Positive kernels for the spin-3/2 chain with Ising couplings 1/r², a transverse field and short-range Ising bonds

Each site n ∈ ℤ has a spin Sₙ of length 3/2 (ħ = 1), and

H = Σₙ Σᵣ J(r) SˣₙSˣₙ₊ᵣ + Σₙ [−0.75 Sᶻₙ − 1.5 SˣₙSˣₙ₊₁],

with J(r) = 1/r² for every r ≥ 1. Bound the ground-state energy per site, e, with no cut-off on the range.

Bounds are rounded outwards (lower ones down, upper ones up), and each term of a lower bound is rounded down. Gaps and percentages come from the printed numbers.

For a block of ℓ adjacent spins with total spin T, let Q(ℓ) = (Tˣ)² ≥ 0. Summed over positions, it holds each pair at distance r < ℓ with weight 2(ℓ − r), and each (Sˣₙ)² with weight ℓ. Since J = 1, 1/4, 1/9, 1/16, 1/25, 1/36, … is convex, the numbers a(ℓ) = [J(ℓ − 1) − 2J(ℓ) + J(ℓ + 1)]/2 are positive: a(4) = 47/3600, a(5) = 37/7200, a(6) ≈ 0.00243, a(7) ≈ 0.00129, …. Per site, the sum of a(ℓ)Q(ℓ) over ℓ ≥ 4 is ½G(0) (Sˣₙ)² + Σᵣ G(r) SˣₙSˣₙ₊ᵣ, where G equals J for r ≥ 3 and continues inwards along a straight line, G(2) = 23/144, G(1) = 5/24 and G(0) = 37/144. G is called a positive kernel because this operator is nonnegative. Odd blocks have half-integer spin and Q ≥ 1/4, so it is even at least (1/4)[a(5) + a(7) + …] ≥ 0.0018.

Taking that operator out of H leaves J − G = 19/24 at r = 1 and 13/144 at r = 2, the short-range terms, and the self-energy −(37/288) (Sˣₙ)². This is the sum of the translates of

K = −(17/48) (Sˣ₁Sˣ₂ + Sˣ₂Sˣ₃) + (13/144) Sˣ₁Sˣ₃ − (1/4) (Sᶻ₁ + Sᶻ₂ + Sᶻ₃) − (37/864) [(Sˣ₁)² + (Sˣ₂)² + (Sˣ₃)²],

and so at least K's lowest level per site. The sectors of K begin at −1.9092 for even parity of the number of steps down from all spins up and −1.9083 for odd. So e ≥ −1.9092 + 0.0018 = −1.9074.

A matrix-product state of bond dimension 24, with blocks of over 49 spins bounded piecewise by Cauchy–Schwarz, gives e ≤ −1.339. It has ⟨Q(4)⟩ = 8.12, ⟨Q(5)⟩ = 7.06, ⟨Q(6)⟩ = 5.13, ⟨Q(7)⟩ = 3.93 and ⟨Q(12)⟩ = 10.41. Its Σ a(ℓ)[⟨Q(ℓ)⟩ − min Q(ℓ)] over 4 ≤ ℓ ≤ 49 is 0.176, which is 31% of the gap from −1.339 down to −1.9074.

Below, couplings that fit in a cluster are bounded by minimizing over density matrices with equal left and right marginals. The longer ones are each set to their least value, −2.25 J(r), or absorbed in a kernel that equals J at those distances. It is the straight line, or an optimized one that may hold any squares of weighted sums of 25 adjacent spins and reweight the odd blocks. A gap is the distance to −1.339 as a fraction of |e| ≈ 1.339.

spins | ΣJ beyond the cluster | bond by bond | gap | straight line | gap | optimized | gap | its time
3 | 0.39 | −2.184 | 63% | −1.880 | 40% | −1.430 | 6.8% | 0.2 s
4 | 0.28 | −1.996 | 49% | −1.490 | 11% | −1.403 | 4.8% | 2 s

Altogether −1.403 ≤ e ≤ −1.339. The lower bound comes from the table's optimized entry for four spins, by a separate certificate that is not printed. On four spins the optimized kernel leaves a gap of 0.064, 10 times smaller than the 0.657 from bounding far bonds one by one. The kernels there, and the uncertified means of SˣₙSˣₙ₊ᵣ, are:

r | J | straight-line G | optimized G | mean with the optimized G | in the trial state
0 | – | 0.153 | 0.103 | – | –
1 | 1.0 | 0.130 | 0.071 | 0.763 | 0.756
2 | 0.25 | 0.108 | 0.058 | −0.060 | −0.152
3 | 0.11 | 0.085 | 0.054 | −0.842 | −0.883